Raising a 2-RDM bound without knowing the answer: one C=N bond and one N–H σ bond of the methaniminium ion with its N–H6 bond stretched to 2.20 Å

The methaniminium ion (CH₄N⁺, SMILES C=[NH2+]), with its N–H6 bond stretched from 1.02 to 2.20 Å. Bond lengths in Å: C–N 1.26; N–H5 1.02. We keep 6 electrons in 6 atom-centred combinations of RHF/6-31G* orbitals, and freeze the other 10. They are 1 = sp(C→N), 2 = sp(N→C), 3 = sp(N→H5), 4 = s(H5), 5 = p(C), 6 = p(N).

H = Σ h_pq E_pq + ½ Σ (pq|rs)(E_pq E_rs − δ_qr E_ps), where E_pq = a_p†a_q + b_p†b_q, and a and b annihilate up and down electrons. Our bounds are for this finite model, defined by these rounded integrals, with h_pq = h_qp, (pq|rs) = (qp|rs) = (rs|pq) and all others zero. Repulsion integrals under 3 were replaced by their mean field. All energies are in millihartree.
h11 = −2968, h22 = −3918, h33 = −3707, h44 = −2443, h55 = −2548, h66 = −3472, h12 = −712, h13 = −52, h14 = −44, h23 = −126, h24 = −84, h34 = −356, h56 = −125
(11|11) = 818, (11|22) = 593, (11|33) = 429, (11|44) = 279, (11|55) = 625, (11|66) = 446, (22|22) = 1007, (22|33) = 740, (22|44) = 388, (22|55) = 433, (22|66) = 737, (33|33) = 894, (33|44) = 513, (33|55) = 337, (33|66) = 697, (44|44) = 794, (44|55) = 240, (44|66) = 403, (55|55) = 622, (55|66) = 360, (66|66) = 725
(12|12) = 19, (13|13) = 9, (15|15) = 76, (16|16) = 6, (23|23) = 67, (24|24) = 6, (25|25) = 3, (26|26) = 89, (34|34) = 17, (36|36) = 64, (46|46) = 5, (56|56) = 7
(11|12) = 37, (11|13) = −29, (11|14) = −10, (11|24) = 17, (11|34) = −8, (11|56) = 3, (22|12) = 22, (22|13) = 5, (22|14) = −10, (22|23) = −10, (22|24) = 33, (22|34) = −34, (22|56) = −4, (33|12) = −9, (33|13) = 31, (33|14) = −9, (33|23) = 19, (33|24) = 14, (33|34) = −14, (33|56) = −18, (44|13) = 19, (44|14) = −8, (44|23) = 18, (44|24) = −19, (44|34) = 28, (44|56) = −4, (55|12) = 9, (55|13) = −21, (55|14) = −6, (55|24) = 11, (55|34) = −3, (55|56) = −7, (66|13) = 16, (66|14) = −7, (66|24) = 17, (66|34) = −23, (66|56) = −12
(12|13) = −5, (12|23) = 4, (12|34) = 3, (12|56) = 7, (15|16) = 12, (15|25) = 4, (15|26) = 25, (15|35) = −5, (15|36) = 7, (16|25) = 3, (16|26) = 7, (16|36) = 5, (23|24) = −9, (23|34) = 9, (24|34) = −3, (25|26) = 6, (26|35) = −4, (26|36) = 34, (35|36) = −5

We want a good lower bound on the energy E of the lowest singlet, and will compare with a trial state only at the end. The variational 2-RDM (two-electron reduced density matrix) lower bound, or bootstrap, is a semidefinite program. Its unknowns are the one- and two-body moments (expectation values), and it minimizes ⟨H⟩ under conditions that the true state meets. The moments that it finds, the minimizer, need not be those of any state. They can be taken real, and averaged over spin rotations and the changes of orbitals' signs that leave H unchanged. We start with the sum rules ⟨N⟩ = 6, ⟨E_pq N⟩ = 6⟨E_pq⟩ and ⟨S²⟩ = 0, and with ⟨O†O⟩ ≥ 0 for every O that removes two electrons (the P condition), adds two (Q) or moves one (G). At each step we try further conditions, going on to larger ones, up to a limit, if none gains much. We shortlist them by their results, and from that list keep the cheapest that gains at least nine tenths as much as the best.

For orbital 1, say, n1 = E11, m1 = 2 − n1, q1 = n1 − 1, S1 is its spin, and s1 projects on single occupation. Numbers are computed in floating point unless they are called proved. Proved bounds are rounded outwards. Unproved energies and gains can be off by 1 in their last digit, as we round them so that they add up. Working uses the printed numbers, an expectation value given without working uses the unrounded moments, and a 0 may be a small number rounded.

Step 1. P, Q and G give −14233.961. We show a few of the moments, rounded, in units of 10⁻⁴.
moment | meaning | minimizer
q3 | excess electrons in sp(N→H5) | 3144
q4 | excess electrons in s(H5) | −3141
q5 | excess electrons in p(C) | −2497
q3q4 | excess electrons in sp(N→H5) times excess electrons in s(H5) | −4660
q1q2 | excess electrons in sp(C→N) times excess electrons in sp(N→C) | −4605
q5q6 | excess electrons in p(C) times excess electrons in p(N) | −3807
S5·S6 | spin correlation of p(C) and p(N) | −4612
S1·S2 | spin correlation of sp(C→N) and sp(N→C) | −4029
S3·S4 | spin correlation of sp(N→H5) and s(H5) | −3998
E12E65 | electrons from sp(N→C) to sp(C→N) and from p(C) to p(N) | 9809
E21 | an electron from sp(C→N) to sp(N→C) | 9709
E21E43 | electrons from sp(C→N) to sp(N→C) and from sp(N→H5) to s(H5) | 9371

Erdahl's T1 condition is ⟨O†O + OO†⟩ ≥ 0 for any sum O of products of three annihilators. The three-body terms cancel. T2 is like T1, but for products of a creator followed by two annihilators. The negative eigenvalues of the whole T1 matrix, over spin orbitals, add up to −754 in those units, with most weight on products of the orbitals 345 (8%), 346 (7%), 126 (5%) and 134 (4%). Those of T2 add up to −3293, led by 6†34 (4%), 5†34 (3%), 5†56 (2%) and 6†56 (2%).

To find the numbered tests, we scan thousands of simple inequalities at the minimizer, and pick a few that it breaks, favouring short ones with a large estimated gain.

(1) An odd number of electrons in sp(C→N), sp(N→C) and p(C) leaves a net spin. With Y = q1 + q2 + q5 and T = S1 + S2 + S5, Y + 2Tz is odd, so its square is at least 1, and averaging over rotations gives 3Y² + 4T² ≥ 3.
⟨Y²⟩ = ⟨3 − s1 − s2 − s5 + 2 q1q2 + 2 q1q5 + 2 q2q5⟩ = 30000 − 5391 − 5391 − 6193 + 2(−4605) + 2(−223) + 2(220) = 3809
⟨T²⟩ = ⟨¾ s1 + ¾ s2 + ¾ s5 + 2 S1·S2 + 2 S1·S5 + 2 S2·S5⟩ = ¾(5391) + ¾(5391) + ¾(6193) + 2(−4029) + 2(207) + 2(−227) ≈ 4633
⟨3Y² + 4T² − 3⟩ = 3(3809) + 4(4633) − 30000 = −41, which is impossible.

T2′ extends T2 by letting each of its two squares add its own single annihilators, on any of the same orbitals, to O.
(2) This tests the amplitude for moving an electron from sp(C→N) to sp(N→H5) with the T2′ operators u = E14a3, v = E13a4 and w = q6a4, writing (u,v) for ⟨u†v + vu†⟩.
(u,u) = ⟨½ − ½ q1q3 − ½ q1q4 + ½ q3q4 − 2 S1·S4⟩ = 5000 − ½(−314) − ½(312) + ½(−4660) − 2(78) = 2515
(v,v) = ⟨½ − ½ q1q3 − ½ q1q4 + ½ q3q4 − 2 S1·S3⟩ = 5000 − ½(−314) − ½(312) + ½(−4660) − 2(−72) = 2815
(w,w) = ⟨1 − s6⟩ = 10000 − 6190 = 3810
(u,v) = ⟨−¼ + ¼ q1q3 + ¼ q1q4 − ¼ q3q4 + S1·S3 + S1·S4 − S3·S4⟩ = −2500 + ¼(−314) + ¼(312) − ¼(−4660) + (−72) + 78 − (−3998) = 2668.5
(u,w) = ⟨−½ E31q6⟩ = −½(−163) = 81.5
(v,w) = ⟨E31q6⟩ = −163
For O = 18u − 17v − w, (O,O) = 324(2515) + 289(2815) + 3810 − 612(2668.5) − 36(81.5) + 34(−163) = −9393, which is impossible.

Braces limit O to some orbitals. Three sets in braces give the orbitals for each of O's three factors. Doublet or quartet limits O to that spin. We can ask that a few orbitals have a positive reduced density matrix, with only the electron numbers and spins that the other orbitals can complete. Its higher moments are new unknowns, shared with any other condition on those orbitals.
A condition's cost is its number of Lagrange multipliers: one for an equation or inequality, and r(r + 1)/2 for each spin block with r rows, which makes 2034 for P, Q and G. Its least eigenvalue is that of its matrix at the current minimizer, in the moments' units, with a row for each distinct product of operators. Its gain is the rise in the bound when we add it and solve again. A density matrix has a row for each allowed state. Higher moments are chosen to make the least eigenvalue as large as possible, even where kept conditions share them.
To search for good orbitals for a type of condition, we estimate the gains of many choices, solve with up to three of the most promising, and list the best. Other candidates may just take the orbitals of a numbered test. In all we solve with 19 conditions, and list 9.
condition | cost | least eigenvalue | gain
(1) alone | 1 | – | 0.030
(2) alone | 1 | – | 0.091
(2) with any coefficients | 6 | −15 | 0.093
quartet T1 on {1,2,3,5} | 10 | −2.4 | 0.089
T1 on {6}{3,6}{4,5} | 24 | −10 | 0.280
T1 on {1,3,4} | 37 | −7.2 | 0.217
T2′ on {1,2} | 81 | 1.1 | 0.000
density matrix of {3,4,5} | 105 | −1.5 | 0.601
density matrix of {1,2,5} | 105 | −0.29 | 0.176
We keep the density matrix of {3,4,5}, and the bound rises to −14233.360.

Step 2. From here on we mostly pick moments that have changed a lot, or that a test below depends on.
moment | meaning | last minimizer | minimizer
q3q4 | excess electrons in sp(N→H5) times excess electrons in s(H5) | −4660 | −4693
S1·S3 | spin correlation of sp(C→N) and sp(N→H5) | −72 | −108
S1·S4 | spin correlation of sp(C→N) and s(H5) | 78 | 107
S2·S4 | spin correlation of sp(N→C) and s(H5) | −69 | −99
E43 | an electron from sp(N→H5) to s(H5) | 9266 | 9272

The negative eigenvalues of T1 add up to −681, led by 345 (7%), 126 (6%), 346 (6%) and 234 (5%). Those of T2 add up to −2825, led by 6†34 (3%), 5†12 (2%), 5†34 (2%) and 5†16 (2%).

(3) This tests the amplitude for moving two electrons from sp(C→N) and sp(N→H5) to sp(N→C) and s(H5) with the T2 operators u = E23a3, v = E14a3 and w = E24a3.
(u,u) = ⟨½ − ½ s3 − ½ q2q3⟩ = 2197
(v,v) = ⟨½ − ½ q1q3 − ½ q1q4 + ½ q3q4 − 2 S1·S4⟩ = 2438
(w,w) = ⟨½ − ½ q2q3 − ½ q2q4 + ½ q3q4 − 2 S2·S4⟩ = 2855
(u,v) = ⟨½ E41E23⟩ = −2271
(u,w) = ⟨½ E43 − ½ E43m3 + ½ E23E42⟩ = 558
(v,w) = ⟨½ E21 − ½ E21q3 + E41E24⟩ = −23
For O = 11u + 10v − 2w, (O,O) = 121(2197) + 100(2438) + 4(2855) + 220(−2271) − 44(558) − 40(−23) = −2195, which is impossible.

We solve with 15 conditions, and list 8.
condition | cost | least eigenvalue | gain
(3) with any coefficients | 6 | −10 | 0.049
T2 on {1,2}†{3}{3,4} | 24 | −12 | 0.114
T1 on {6}{3,6}{4,5} | 24 | −5.8 | 0.127
quartet T2 on {3,4,5}†{3,6}{4,6} | 45 | −6.1 | 0.265
T2′ on {1,2} | 81 | 1.3 | 0.000
doublet T1 on {3,6}{1,4,5}{1,4,5} | 171 | −17 | 0.420
quartet T1 | 210 | −9.4 | 0.592
T1 on {1,2,3,4} | 220 | −18 | 0.624
We keep quartet T1, and the bound rises to −14232.768.

Step 3.
moment | meaning | last minimizer | minimizer
s5 | p(C) singly occupied | 6166 | 6172
S3·S5 | spin correlation of sp(N→H5) and p(C) | −178 | −156
S4·S6 | spin correlation of s(H5) and p(N) | −187 | −159
E41 | an electron from sp(C→N) to s(H5) | 81 | 110
E63E45 | electrons from sp(N→H5) to p(N) and from p(C) to s(H5) | −4226 | −4279

The negative eigenvalues of T1 add up to −524, led by 255 (4%), 166 (4%), 346 (4%) and 122 (4%). Those of T2 add up to −2669, led by 5†16 (3%), 6†25 (3%), 6†56 (2%) and 5†56 (2%).

(4) This tests the amplitude for moving two electrons from sp(N→H5) and p(C) to s(H5) and p(N) with the T2 operators u = E45a5, v = E36a5 and w = E25a5.
(u,u) = ⟨½ − ½ s5 − ½ q4q5⟩ = 1629
(v,v) = ⟨½ − ½ q3q5 − ½ q3q6 + ½ q5q6 − 2 S3·S6⟩ = 2785
(w,w) = ⟨½ − ½ s5 − ½ q2q5⟩ = 1801
(u,v) = ⟨½ E63E45⟩ = −2140
(u,w) = ⟨−½ E42q5⟩ = 56
(v,w) = ⟨½ E63E25⟩ = 23
For O = 17u + 13v − w, (O,O) = 289(1629) + 169(2785) + 1801 + 442(−2140) − 34(56) − 26(23) = −5135, which is impossible.

We solve with 16 conditions, and list 6.
condition | cost | least eigenvalue | gain
(4) with any coefficients | 6 | −11 | 0.018
quartet T1 on {1,2,3,4,5} | 55 | 0 | 0.000
T2′ on {1,2} | 81 | 1.7 | 0.000
quartet T2 on {1,3,4,5,6}†{3,5}{4,5} | 120 | −6.0 | 0.109
doublet T1 on {1,2,3,4} | 210 | −21 | 0.441
T1 on {1,2,3,4} | 220 | −21 | 0.441
We keep doublet T1 on {1,2,3,4}, and the bound rises to −14232.327.

Step 4.
moment | meaning | last minimizer | minimizer
q3q4 | excess electrons in sp(N→H5) times excess electrons in s(H5) | −4694 | −4704
S1·S4 | spin correlation of sp(C→N) and s(H5) | 96 | 86
S1·S6 | spin correlation of sp(C→N) and p(N) | −210 | −199
S4·S6 | spin correlation of s(H5) and p(N) | −159 | −150
E63² | a pair from sp(N→H5) to p(N) | −68 | −120

The negative eigenvalues of T1 add up to −366, led by 346 (10%), 255 (6%), 356 (6%) and 166 (5%). Those of T2 add up to −1946, led by 5†16 (4%), 6†56 (4%), 6†25 (4%) and 5†56 (3%).

(5) This tests the amplitude for moving two electrons from sp(N→H5) and p(C) to s(H5) and p(N) with the T2 operators u = E63a4, v = E64a3, w = E54a4 and x = E61a3.
(u,u) = ⟨½ + ½ q3q4 − ½ q3q6 − ½ q4q6 − 2 S3·S6⟩ = 2351
(v,v) = ⟨½ + ½ q3q4 − ½ q3q6 − ½ q4q6 − 2 S4·S6⟩ = 2958
(w,w) = ⟨½ − ½ s4 − ½ q4q5⟩ = 2078
(x,x) = ⟨½ + ½ q1q3 − ½ q1q6 − ½ q3q6 − 2 S1·S6⟩ = 4864
(u,v) = ⟨−¼ − ¼ q3q4 + ¼ q3q6 + ¼ q4q6 − S3·S4 + S3·S6 + S4·S6⟩ = 2629
(u,w) = ⟨½ E63E45⟩ = −2138
(u,x) = ⟨½ E31E43 − ½ E61E46⟩ = −140
(v,w) = ⟨−½ E43E65 − ½ E63E45⟩ = −2309
(v,x) = ⟨½ E41 + ½ E41q3 + E61E46⟩ = 170
(w,x) = 0
For O = 20u − 13v + 6w + x, (O,O) = 400(2351) + 169(2958) + 36(2078) + 4864 − 520(2629) + 240(−2138) + 40(−140) − 156(−2309) − 26(170) + 12(0) = −10042, which is impossible.

We solve with 14 conditions, and list 7.
condition | cost | least eigenvalue | gain
(5) alone | 1 | – | 0.085
(5) with any coefficients | 10 | −17 | 0.088
T2′ on {1,2} | 81 | 2.4 | 0.000
T1 on {1,2,3,4} | 220 | 0 | 0.000
quartet T2 on {2,4,5,6}†{2,4,5,6}{3,4,5,6} | 820 | −14 | 0.391
density matrix of {3,4,5,6} | 860 | −0.76 | 0.560
T1 on {5,6}{1,4,6}{1,2,3,4,5} | 925 | −19 | 0.899
The last addition has cut the gain of T1 on {1,2,3,4} from 0.441 to 0.000. We keep T1 on {5,6}{1,4,6}{1,2,3,4,5}, and the bound rises to −14231.428.

Step 5.
moment | meaning | last minimizer | minimizer
S1·S3 | spin correlation of sp(C→N) and sp(N→H5) | −94 | −84
S3·S6 | spin correlation of sp(N→H5) and p(N) | 154 | 140
S5·S6 | spin correlation of p(C) and p(N) | −4605 | −4574
E32 | an electron from sp(N→C) to sp(N→H5) | −59 | −20
E65 | an electron from p(C) to p(N) | 8967 | 8981

The negative eigenvalues of T1 add up to −150, led by 166 (8%), 255 (6%), 566 (6%) and 556 (6%). Those of T2 add up to −765, led by 6†25 (4%), 3†46 (3%), 6†34 (3%) and 5†16 (3%).

We solve with 18 conditions, and list 8.
condition | cost | least eigenvalue | gain
T1 on {5,6}{3,4,5}{3,4,6} | 181 | −7.6 | 0.037
doublet T1 on {4,5}{3,4,6}{1,3,4,5} | 378 | −6.8 | 0.044
T2′ on {1,2,5} | 606 | −0.56 | 0.001
density matrix of {1,2,3,4} | 860 | −0.25 | 0.587
density matrix of {3,4,5,6} | 860 | −0.32 | 0.114
T1 on {1,2,3,5,6} | 875 | −7.0 | 0.109
all of T1 | 2695 | −16 | 0.787
T2′ on {2,3,4,6}†{1,3,4,6}{1,3,4,6} | 3075 | −2.5 | 0.120
We keep all of T1, and the bound rises to −14230.641.

Step 6.
moment | meaning | last minimizer | minimizer
S1·S4 | spin correlation of sp(C→N) and s(H5) | 81 | 75
S2·S3 | spin correlation of sp(N→C) and sp(N→H5) | 79 | 74
S2·S4 | spin correlation of sp(N→C) and s(H5) | −82 | −77
E21 | an electron from sp(C→N) to sp(N→C) | 9711 | 9714
E43 | an electron from sp(N→H5) to s(H5) | 9277 | 9280

The negative eigenvalues of T2 add up to −171, led by 5†56 (7%), 6†25 (5%), 6†56 (4%) and 5†16 (4%).

We solve with 6 conditions, and list 5.
condition | cost | least eigenvalue | gain
density matrix of {1,3,5,6} | 860 | −0.15 | 0.279
density matrices of {1,3,5,6} and {2,3,5,6} | 1720 | −0.15 | 0.286
quartet T2 | 4095 | −3.1 | 0.163
T2 on {2,3,4,5,6}†{2,5,6}{1,3,4,5,6} | 10345 | −6.2 | 0.204
T2′ on {2,3,4,5,6}†{1,2,3,5}{1,2,3,4,5,6} | 17363 | −11 | 0.717
We keep T2′ on {2,3,4,5,6}†{1,2,3,5}{1,2,3,4,5,6}, and the bound rises to −14229.924.

We stop here, as the conditions have grown too costly.

How much is still missing? The bound has risen by 4.037, while the sum of T2's negative eigenvalues, in units of 10⁻⁴, has gone from −3293 to −13. But that sum can't see what T2 itself misses, so a small one doesn't mean a small gap. To know, we need an upper bound.
A configuration lists the number of electrons in each orbital. The upper bound comes from a trial state, here the lowest singlet eigenvector, at −14229.669. Its main configurations, with their weights rounded down, are 111111 16.8%, 112011 13.4%, 021111 11.1%, 111102 9.7%, 022011 7.7%, 112002 6.4%. So the gap was 4.292 and is now 0.255, with 94% of it closed.

These six additions cost 21508. Leaving out each addition in turn would lose 0.000, 0.000, 0.000, 0.000, 0.068 and 0.717. So T1 on {5,6}{1,4,6}{1,2,3,4,5}, for one, could now be dropped. For comparison, P, Q and G would leave 0.972 with all of T1 at a cost of 2695, or 0.124 with all of T2′ at a cost of 30201.

For the conditions that we kept, the Lagrange multipliers write H as a constant plus terms with nonnegative expectation values (a sum-of-squares certificate, too long to print). Rounding them and the trial state, checking in exact arithmetic and rounding the result outwards proves −14229.925 ≤ E ≤ −14229.669.
Evaluating the certificate in the trial state shows where the remaining gap is, rounded so as to add up: 0.002 in P, 0.004 in Q, 0.079 in G, 0.024 in all of T1 and 0.146 in T2′ on {2,3,4,5,6}†{1,2,3,5}{1,2,3,4,5,6}. The other conditions have under 0.001 each.